Delsarte–Yudin bounds for 74 pure states on ℂP⁷ with the Gaussian core exp(−3r²)

N = 74 pure states of a system with 8 levels act as classical particles. Unit vectors x and y have the distance r = √(1 − |⟨x,y⟩|²). The energy E sums exp(−3r²) over all 2701 pairs, and E₀ is its minimum.

Bounds are rounded outwards (lower ones down, upper ones up). Gaps come from the printed bounds.

With t = |⟨x,y⟩|², a pair has f(t) = exp(3t − 3). The zonal polynomials of ℂP⁷ are P₁ = (8t − 1)/7, P₂ = (45t² − 18t + 1)/28, P₃ = (220t³ − 165t² + 30t − 1)/84, P₄ = (1001t⁴ − 1144t³ + 396t² − 44t + 1)/210, … By the addition theorem, each structure factor S_k = 1 + (1/37) Σ_pairs P_k(t) is a sum of squares. For h = Σ c_k P_k,
E = 2738 c₀ − 37 h(1) + Σ_pairs (f − h) + 37 Σ_(k≥1) c_k S_k,
so E₀ ≥ 2738 c₀ − 37 h(1) if h ≤ f and c₁, c₂, … ≥ 0.

Where should h touch f? The uniform moments are ⟨t^j⟩ = 1/8, 1/36, 1/120, … If S₁ to S_m vanished, a particle's 73 partners would have Σ t^j = 74⟨t^j⟩ − 1 = 33/4, 19/18, −23/60, … up to j = m. Rule m, the Gauss or Radau quadrature for these sums, puts w partners at each root t of a polynomial. As f's derivatives are nonnegative, its Hermite interpolant there is an h ≤ f. Each has c_k ≥ 0, and proves E₀ ≥ 37 Σ w f. The last column is the rule's own 1 + Σ w P_(m+1)(t), which no real configuration can make negative. All entries are calculated from the unrounded t and w.
m | polynomial | t (w) | f(t) | lower bound | S_(m+1)
1 | 292t − 33 | 0.113 (73) | 0.06988 | 188.74 | −0.20
2 | t(297t − 38) | 0 (8.52), 0.128 (64.48) | 0.04979, 0.07308 | 190.053 | 1.4
At m = 3, 225t² + 918t − 107 has a root outside (0, 1). Rule 2 has S₄ = 0.96, S₅ = 0.96, S₆ = 1.0, S₇ = 0.98, S₈ = 1.0, and nothing negative up to k = 14, so by duality those degrees add nothing.

For an explicit h of degree 2, round the nodes to 0, 0.13, 0.13 (doubled where h is tangent). Calculated unrounded and shown to 6 decimals, f's divided differences are
order 0: 0.049787, 0.073535, 0.073535
order 1: 0.182673, 0.220604
order 2: 0.291775
h = 0.049787 + 0.182673t + 0.291775t(t − 0.13)
= 0.049787 + 0.144742t + 0.291775t²
= 0.075985 + 0.228771 P₁ + 0.181549 P₂.
Here f − h = t(t − 0.13)² f⁽³⁾(ξ)/6 ≥ 0, h(1) = 0.4863 and E₀ ≥ 190.05.

The best of 1000 numerical descents has, numerically, 74 inequivalent sites, with t from 0.001 to 0.232. Its verified energy gives 190.053 ≤ E₀ ≤ 190.301. Random positions average 208.57, so the correlation energy (the amount that the upper bound saves) is 18.27. Relative to the correlation energy, the gap is 8.5% at degree 1 and 1.4% at 2.

Of the remaining gap of 0.248, Σ (f − h) supplies 51.6% (all shares are uncertified, and from unrounded values). Here the trial's pairs are assigned to the relaxed optimum's nearest shell in t:
r | partners, relaxed | partners, trial | share of gap
0.934 | 64.5 | 62.54 | 39.7%
1.000 | 8.52 | 10.46 | 11.9%
The S_k supply 48.4%. Forbidding P_k at degree 2 adds the last column to the relative gap. A 0 means zero within the solvers' tolerance.
k | c_k | relaxed S_k | trial S_k | share of gap | loss
1 | 0.228 | 0 | 4.4×10⁻⁵ | 0.2% | 304%
2 | 0.181 | 0 | 0.018 | 48.2% | 7.1%

No slack term can exceed the gap, so a ground state has every r ≥ 0.39 (by interval bounds on the last f − h; the trial's least is 0.876) and S₁ ≤ 0.248/(37c₁) ≤ 0.030.